A two-dimensional exciton with Rashba coupling in both bands

In effective atomic units, H = ½p² + ½(σ_xp_y − σ_yp_x) + 0.2(τ_xp_y − τ_yp_x) − 1/r describes the relative motion at zero total momentum, with Pauli matrices σ and τ for the two carriers and no exchange. Enclose E, the lowest level with J_z = L_z + (σ_z + τ_z)/2 = 0 and odd parity under x → −x combined with σ_xτ_x, in the 2D continuum.

Bounds are rounded outwards (lower ones down, upper ones up), and each ε up to which W ≥ 0 is proved is rounded down. Gaps and percentages come from the printed numbers.

The mirror parity makes the two helicities opposite, so the couplings subtract. Without the attraction, H₀ has in this sector the lowest band ½p² − √((0.3p_y)² + (0.3p_x)²). Its minimum is at |p| = 0.3, where the energy is E₀ = −0.3²/2 = −0.045. Below, a label (m, spin) stands for its normalized projection on the mirror sector, so that m = 0 with ↑↓ has the spinor (|↑↓⟩ − |↓↑⟩)/√2.

Absorbing the coupling into a matrix gauge field costs at most (0.49 + 0.49)/2, so the diamagnetic inequality gives E ≥ −2 − 0.49 = −2.49. Giving 0.43p² to the attraction puts its lowest level in this sector, n = 1/2, at −2/0.86. Then the band of H₀ − 0.43p² starts at −0.3²/0.28 = −9/28. Together, E ≥ −2.648. From above, the trial function e^(−λr) with n, m, spin = 1/2, 0, ↑↓ has ⟨H⟩ = 0.5λ² − 2λ, and λ = 2 gives E ≤ −2.

To prove E ≥ ε, show that H − ε has no negative eigenvalue. For a share t of the kinetic energy, write H − ε = [t(p² + λ²)/2 − 1/r] + W. The bracket is diagonal in the Sturmians, which are Coulomb functions with the common exponent λ and ⟨1/r⟩ = 1. Its entries are tλn − 1, with n = radial nodes + |m| + ½, so only the first few are negative. If W ≥ 0, then W ≥ WP(PWP)⁻¹PW for any projector P (Aronszajn), and with P on a few Sturmians that leaves a finite matrix. For one function φ, with w = ⟨s, Wφ⟩ on each Sturmian s, the determinant changes sign, so that one negative eigenvalue is lifted, if ⟨φ, Wφ⟩ + Σw²/(tλn − 1) < 0. Sturmians left out of a table have w = 0.

Take t = 0.87, λ = 2 and ε = −2.097. Then the band of H₀ − 0.435p² starts at −0.3²/0.26 = −9/26. That is at least ε + tλ²/2 = −0.357, so W ≥ 0. For the single Sturmian φ with n, m, spin = 1/2, 0, ↑↓,
  Wφ = [0.13/r + 0.097 + ½(σ_xp_y − σ_yp_x) + 0.2(τ_xp_y − τ_yp_x)]φ.
The table has each operator's element between s and φ at λ = 1. By scaling, w is their sum with the weights 0.097/2 = 0.0485, 0.5 and 0.2, plus 0.13 for s = φ.
s (n, m, spin) | overlap | σ_xp_y − σ_yp_x | τ_xp_y − τ_yp_x | w | tλn − 1 | w²/(tλn − 1)
1/2, 0, ↑↓ | 1/2 | 0 | 0 | 0.15425 | −0.13 | −0.18302
3/2, 0, ↑↓ | −1/2 | 0 | 0 | −0.024250 | 1.61 | 3.65e-4
3/2, 1, ↓↓ | 0 | √2/2 | −√2/2 | 0.21213 | 1.61 | 0.027950
The last column and ⟨φ, Wφ⟩ = 0.15425 add up to −4.6e-4 < 0. That lifts the bracket's only negative entry, so E ≥ −2.097.

A mixture φ = Σ c·s does better, at t = 0.87, λ = 2 and ε = −2.09. Then the band of H₀ − 0.435p² starts at −0.3²/0.26 = −9/26. That covers ε + tλ²/2 = −0.35. With ⟨X⟩ for ⟨s, Xφ⟩ at λ = 2,
  w = ⟨s, Wφ⟩ = 0.26·n·c + 0.09⟨1⟩ + 0.5⟨σ_xp_y − σ_yp_x⟩ + 0.2⟨τ_xp_y − τ_yp_x⟩.
s (n, m, spin) | c | ⟨1⟩ | ⟨σ_xp_y − σ_yp_x⟩ | ⟨τ_xp_y − τ_yp_x⟩ | w | tλn − 1 | w²/(tλn − 1)
1/2, 0, ↑↓ | 10 | 2.500 | −0.7071 | 0.7071 | 1.313 | −0.13 | −13.26
3/2, 0, ↑↓ | 0 | −2.500 | 0 | 0 | −0.2250 | 1.61 | 0.031
3/2, 1, ↓↓ | −1 | −0.7500 | 7.071 | −7.071 | 1.664 | 1.61 | 1.720
5/2, 0, ↑↓ | 0 | 0 | 0.7071 | −0.7071 | 0.2121 | 3.35 | 0.013
5/2, 1, ↓↓ | 0 | 0.4330 | 0 | 0 | 0.03897 | 3.35 | 4.5e-4
Here Σ cw = 11.47 and the last column sums to −11.50. Their total is negative, so E ≥ −2.09.

Now P takes all Sturmians with n ≤ N. The upper bound is Rayleigh–Ritz's in the same shells, with its own λ, and both are checked in interval arithmetic.
N | functions | λ | t | lower | upper | gap/binding | seconds, given λ
1/2 | 1 | 2 | 0.87 | −2.0957 | −2.000 | 0.047 | 0.007
3/2 | 3 | 2 | 0.87 | −2.088623 | −2.08806 | 2.8e-4 | 0.008
5/2 | 5 | 2 | 0.87 | −2.08856654 | −2.0885610 | 2.7e-6 | 0.007
9/2 | 9 | 2 | 0.87 | −2.08856612560 | −2.08856612532 | 1.4e-10 | 0.007
The binding energy obeys 2.04356612532 ≤ E₀ − E ≤ 2.04356612560, and relative gaps use its lower end. The earlier lower bounds fall short of the best upper one by 20% (diamagnetic inequality), 27% (shared kinetic energy), 0.41% (one-function projection) and 0.070% (mixture).

Perturbation theory from −2 adds −0.09 (|m| = 1) at second order. Its total, −2.09000, is below the best lower bound by 0.070% of the binding energy.

At N = 3/2 and λ = 2, a small t leaves more Sturmians with tλn < 1, and a large t makes W ≥ 0 fail sooner:
t | 1/(tλ) | W ≥ 0 is proved up to ε = | lower
0.09 | 5.56 | −0.230 | none found
0.2 | 2.50 | −0.457 | none found
0.5 | 1.00 | −1.090 | −2.08942
0.87 | 0.575 | −2.087 | −2.088623
0.93 | 0.538 | −2.503 | −2.503

The best Ritz function's moments (uncertified), with the first trial's in brackets, are ⟨1/r⟩ ≈ 4.00 (4.00), ⟨r⟩ ≈ 0.499 (0.500), ⟨σ_xp_y − σ_yp_x⟩ ≈ −0.581 (0), ⟨τ_xp_y − τ_yp_x⟩ ≈ 0.581 (0) and ⟨σ·τ⟩ ≈ −2.88 (−3.00). The weights of abs(m) = 0 and 1 are 0.9690 and 0.0310.

Other levels, bounded the same way:
sector | level | lower | upper | level − E ≥ | ≤
J_z = 0, even mirror parity | 1 | −2.4556 | −2.4555 | −0.3671 | −0.3669
J_z = 1 | 1 | −2.2895 | −2.2894 | −0.2010 | −0.2008
J_z = 2 | 1 | −0.6318 | −0.6317 | 1.4567 | 1.4569

The sector's lowest level of H + g(σ_xp_y − σ_yp_x) is concave in g, and its slope is the mean ⟨σ_xp_y − σ_yp_x⟩. So the chords between lower bounds at ±g and E ≤ −2.08856612532 enclose that mean.
g | lower at g | lower at −g | mean ≥ | ≤
0.1 | −2.15565304066 | −2.03970774543 | −0.68 | −0.48
0.01 | −2.09447125376 | −2.08284341236 | −0.591 | −0.572
0.002 | −2.08973259059 | −2.08740695727 | −0.5833 | −0.5795